Exactly solvable pieces for the mixed-spin (1/2, 1) Heisenberg model on the floret pentagonal lattice, J = (1, 1, 1)

Spins 1/2 (A sites) and 1 (B and C sites) sit on the infinite floret pentagonal lattice (the dual of the tiling 3⁴.6). Its 2D cell has nine sites (A, B1 to B6, C1, C2), and B2(0,−1) is B2 shifted by (0,−1) cells. Each cell's 15 bonds form three symmetry classes:
class 1, J₁ = 1: A–B1, A–B2(0,−1), A–B3, A–B4, A–B5(1,0), A–B6 (making six-arm stars)
class 2, J₂ = 1: B1–B2, B3–B4(−1,−1), B5–B6 (making dimers)
class 3, J₃ = 1: B1–C1, B2–C2, B3–C1(0,−1), B4–C2, B5–C1, B6–C2(−1,−1) (making three-arm stars)
H = Σ J Sᵢ·Sⱼ counts each bond once, with ħ = 1. Bound the ground-state energy per site, e.

Decimal bounds are rounded outwards (lower ones down, upper ones up). Gaps and percentages come from the printed numbers.

Let cₖ be the mean of ⟨S·S⟩ over class k. The classes have 2/3, 1/3 and 2/3 bonds per site, so e = (2/3)c₁ + (1/3)c₂ + (2/3)c₃. An operator inequality on a small piece, averaged over its symmetry copies, constrains c₁, c₂ and c₃ in any state. Minimizing e under such constraints gives a lower bound. A piece's sites are numbered as listed, and a sum of spins shares its letter with its quantum number.

Single bonds allow −1 ≤ c₁ ≤ 1/2 for spins 1/2 and 1 and −2 ≤ c₂, c₃ ≤ 1 for spins 1 and 1, so e ≥ −8/3, with the optimum c = (−1, −2, −2).

Stars.
(a) On the three-arm star {C1, B1, B5, B3(0,1)}, K = S₂+S₃+S₄ and T = S₁+K give S₁·K = (1/2)T(T+1) − (1/2)K(K+1) − 1, with minimum −4 at (K, T) = (3, 2) (next −3 at (2, 1), then −2 at (1, 0)). Its three bonds of class 3 give 3c₃ ≥ −4, which the last optimum's −6 violates.
(b) On the three-arm star {B1, A, B2, C1}, K = S₂+S₃+S₄ and T = S₁+K give S₁·K = (1/2)T(T+1) − (1/2)K(K+1) − 1, with minimum −7/2 at (K, T) = (5/2, 3/2) (next −5/2 at (3/2, 1/2)). Its bonds 1–2 (class 1), 1–3 (class 2) and 1–4 (class 3) give c₁ + c₂ + c₃ ≥ −7/2, which the last optimum's −5 violates.
(c) On the six-arm star {A, B1, B3, B4, B6, B2(0,−1), B5(1,0)}, K = S₂+…+S₇ and T = S₁+K give S₁·K = (1/2)T(T+1) − (1/2)K(K+1) − 3/8, with minimum −7/2 at (K, T) = (6, 11/2) (next −3 at (5, 9/2), then −5/2 at (4, 7/2)). Its six bonds of class 1 give 6c₁ ≥ −7/2, which the last optimum's −6 violates.
By (a), (b) and (c), e = (1/9)(3c₃) + (1/3)(c₁ + c₂ + c₃) + (1/18)(6c₁) ≥ −4/9 − 7/6 − 7/36 = −65/36, now at c = (−7/12, −19/12, −4/3).

Trial states give upper bounds.
Point the spins in a plane, with A at 0°, B1 at 90°, B2 at 240°, B3 at 90°, B4 at 240°, B5 at 90°, B6 at 240°, C1 at 270°, C2 at 60° in every cell. Then c₁ = (1/4)cos 90° + (1/4)cos 120°, c₂ = cos 150° and c₃ = cos 180°, so e ≤ −1.0386.
Put B2, B4, B6 and C1 down and A, B1, B3, B5 and C2 up in every cell. Then 3 of 6, 3 of 3 and 6 of 6 bonds are antiparallel, so c = (0, −1, −1) and e ≤ −1.
On each antiparallel bond, with i up and j down, now apply exp(−2iθ SˣᵢSʸⱼ), and write s = sin θ, u = cos θ. These gates commute, and a partner of spin S shortens a site's mean spin by u^(2S). Summing 2S over a site's partners gives m = 6 (A, C1, C2), 4 (B1, B3, B5) and 5 (B2, B4, B6). With g = uᵐ⁻¹, a gated bond's ⟨S·S⟩ is multiplied by gᵢgⱼ + s(gᵢ + gⱼ), and any other's by u^(2S) for each partner that its ends don't share:
  c₁ = −(1/4)u⁹ + (1/4)u¹⁰ − (1/4)su⁴ − (1/4)su⁵
  c₂ = −u⁷ − su³ − su⁴
  c₃ = −(1/2)u⁸ − (1/2)u⁹ − (1/2)su³ − (1/2)su⁴ − su⁵
At s = 0.24, c ≈ (−0.1106, −1.2452, −1.2005) and e ≤ −1.2891.
Or isolate the two-arm star {B1, A, B2} and the bonds {B3, C1(0,−1)}, {B4, C2} and {B5, B6}, repeated in every cell. Rotation-averaged ground states make all other bonds vanish. On {B1, A, B2}, K = S₂+S₃ and T = S₁+K give S₁·K = (1/2)T(T+1) − (1/2)K(K+1) − 1, with minimum −5/2 at (K, T) = (3/2, 1/2). So e ≤ (−5/2 − 3 × 2)/9 = −17/18 < −0.9444.

Each row keeps the pieces above it, except in the last column. Gaps run from the exact fractions above to the −1.2891 of the gated state, relative to its magnitude.
pieces added | inequalities kept for these pieces (the strongest for each left side) | e ≥ | gap | e ≥ from these and single bonds
single bonds | 6 | −2.6667 | 107% | −2.6667
stars | 6 | −1.8056 | 40% | −1.8056
Of the inequalities kept in all rows together, three aren't printed above, as no bound in the table needs them.

So −1.8056 ≤ e ≤ −1.2891. The gated state leaves slack 0.3985 in (a), 0.9437 in (b) and 2.8364 in (c). Multiplied by 1/9, 1/3 and 1/18, that is 8.6%, 60.9% and 30.5% of the gap of 0.5165. With e ≤ −1.2891, the inequalities above force −0.584 ≤ c₁ ≤ 0.400; c₂ ≤ −0.033; −1.334 ≤ c₃ ≤ −0.350.

Varying J₃ alone also uses:
  c₁ + c₂ ≥ −5/2, from equal weights on the two-arm star {B1, A, B2}
The bound is then a broken line:
J₃ | optimal c | e ≥
0 to 1/2 | (−7/12, −23/12, −1) | −37/36 − (2/3)J₃
1/2 to 2 | (−7/12, −19/12, −4/3) | −11/12 − (8/9)J₃